Dicke model of 50 + 5 qubits with a diamagnetic term and a direct dipole coupling

Qubits with Pauli matrices X, Y, Z form groups of N = 50 and 5, and Σₛ sums over group s. They couple to an untruncated mode through q = a + a† and yₛ = ΣₛXᵢ/√Nₛ. In units of a's quantum,
H = a†a + 0.125Σ₁Zᵢ + Σ₂Zᵢ + 0.25q² + 0.4qy₁ + 0.6qy₂ + 0.5y₁².
Enclose the ground energy E over all spin sectors, and ⟨q²⟩.

Bounds and percentage ranges are rounded outwards (lower ends down, upper ends up), and product states' energies are rounded up. Gaps and percentage errors come from the printed numbers.

With |A|² = A†A, a†a = |a − a†|²/4 + q²/4 − 1/2, so the commuting coordinates x = (q, y₁, y₂) have the potential xᵀKx/4, with K = [2, 0.8, 1.2; 0.8, 2, 0; 1.2, 0, 0]. The qubits' splittings are Δ = 0.25, 2. If each group were an oscillator (Holstein–Primakoff), the squared frequencies would be the eigenvalues of diag(1, 0.25, 2)(K + diag(0, 0.25, 2)), so z³ − 6.5625z² + 8.335z − 2.24 = 0 and z ≈ 0.371, 1.21, 4.98. The unrounded roots estimate E as (Σ√z − 3.25)/2 − 11.25 ≈ −10.90417. A product state with ⟨X⟩ = 0, 0, and each mode in its best Gaussian state, gives E ≤ −10.5428. Ritz's method on 2976 permutation-symmetric states about it gives E ≤ −10.9015, a gain of C ≈ 0.359.

From below, subtract |A|²/4 for one operator A on each mode and each qubit, as if the ground state were a Gaussian in x.
For a: A = (a − a†) + 1.29q + 0.42y₁ + 0.38y₂. Its commutator leaves (1.29 − 1)/2 = 0.145.
For a qubit of group 1: A = −icY + 0.49(X − y₁/√50) + (0.21q + 1.43y₁ − 0.03y₂)/√50. Its own X has the weight 0.49 + (1.43 − 0.49)/50 = 0.5088, so c = 0.25/0.5088 ≈ 0.49135 makes the commutator supply 0.125Z. In the sum over the group, Σ(X − y/√N)² = N − y² and its cross terms cancel, so the group costs 50(c² + 0.49²)/4 ≤ 6.0191.
For a qubit of group 2: A = −icY + 1.44(X − y₂/√5) + (0.52q − 0.08y₁ + 1.38y₂)/√5. Its own X has the weight 1.44 + (1.38 − 1.44)/5 = 1.428, so c = 2/1.428 ≈ 1.40056, and the cost is 5(c² + 1.44²)/4 ≤ 5.044.
Let W's rows be the linear forms in x that end each A. What is left of K is
K + diag(0, 0.49², 1.44²) − WᵀW = [0.0214, −0.0005, −0.0015; −0.0005, 0.0124, −0.0063; −0.0015, −0.0063, 0.0239].
That is positive semidefinite, with the nonzero pivots 0.021, 0.012, 0.021, so E ≥ 0.145 − 6.0191 − 5.044 = −10.9181.

With more digits, and with parts of W left out:
restriction | lower bound | gap/C | time
no x in the mode's A (adiabatic) | −11.502 | 1.7 | 10 ms
W diagonal | −11.693 | 2.2 | 10 ms
no q in the qubits' A | −11.027 | 0.35 | 10 ms
no y in the mode's A | −11.000 | 0.27 | 10 ms
no restriction | −10.9035 | 0.0056 | 10 ms
The oscillator estimate is too low by 0.18% to 0.75% of C.

Re-optimized squares give H + 0.05q² ≥ −10.8596 and H − 0.05q² ≥ −10.9517. Subtracting E ≤ −10.9015 and dividing shows 0.838 ≤ ⟨q²⟩ ≤ 1.004 in the ground state, where a's vacuum has 1.

With one thing changed, and C taken afresh in each row:
change | product state's ⟨X⟩ | its energy | oscillator estimate | E | gap/C
mode–qubit couplings × 0.25 | 0, 0 | −10.5428 | −10.7987 | [−10.7999, −10.7986] | 0.0051
× 0.5 | 0, 0 | −10.5428 | −10.8168 | [−10.8179, −10.8167] | 0.0044
× 0.75 | 0, 0 | −10.5428 | −10.8498 | [−10.8506, −10.8492] | 0.0046
× 1.5 | 0.127, 0.554 | −10.627 | unstable | [−11.223, −11.168] | 0.10
× 2 | 0.585, 0.953 | −14.699 | unstable | [−15.093, −14.923] | 0.76
each N × 4 | 0, 0 | −44.29289 | −44.65417 | [−44.65399, −44.65346] | 0.0015
each N × 20 | 0, 0 | −224.29289 | −224.65417 | [−224.65414, −224.65401] | 3.6e-4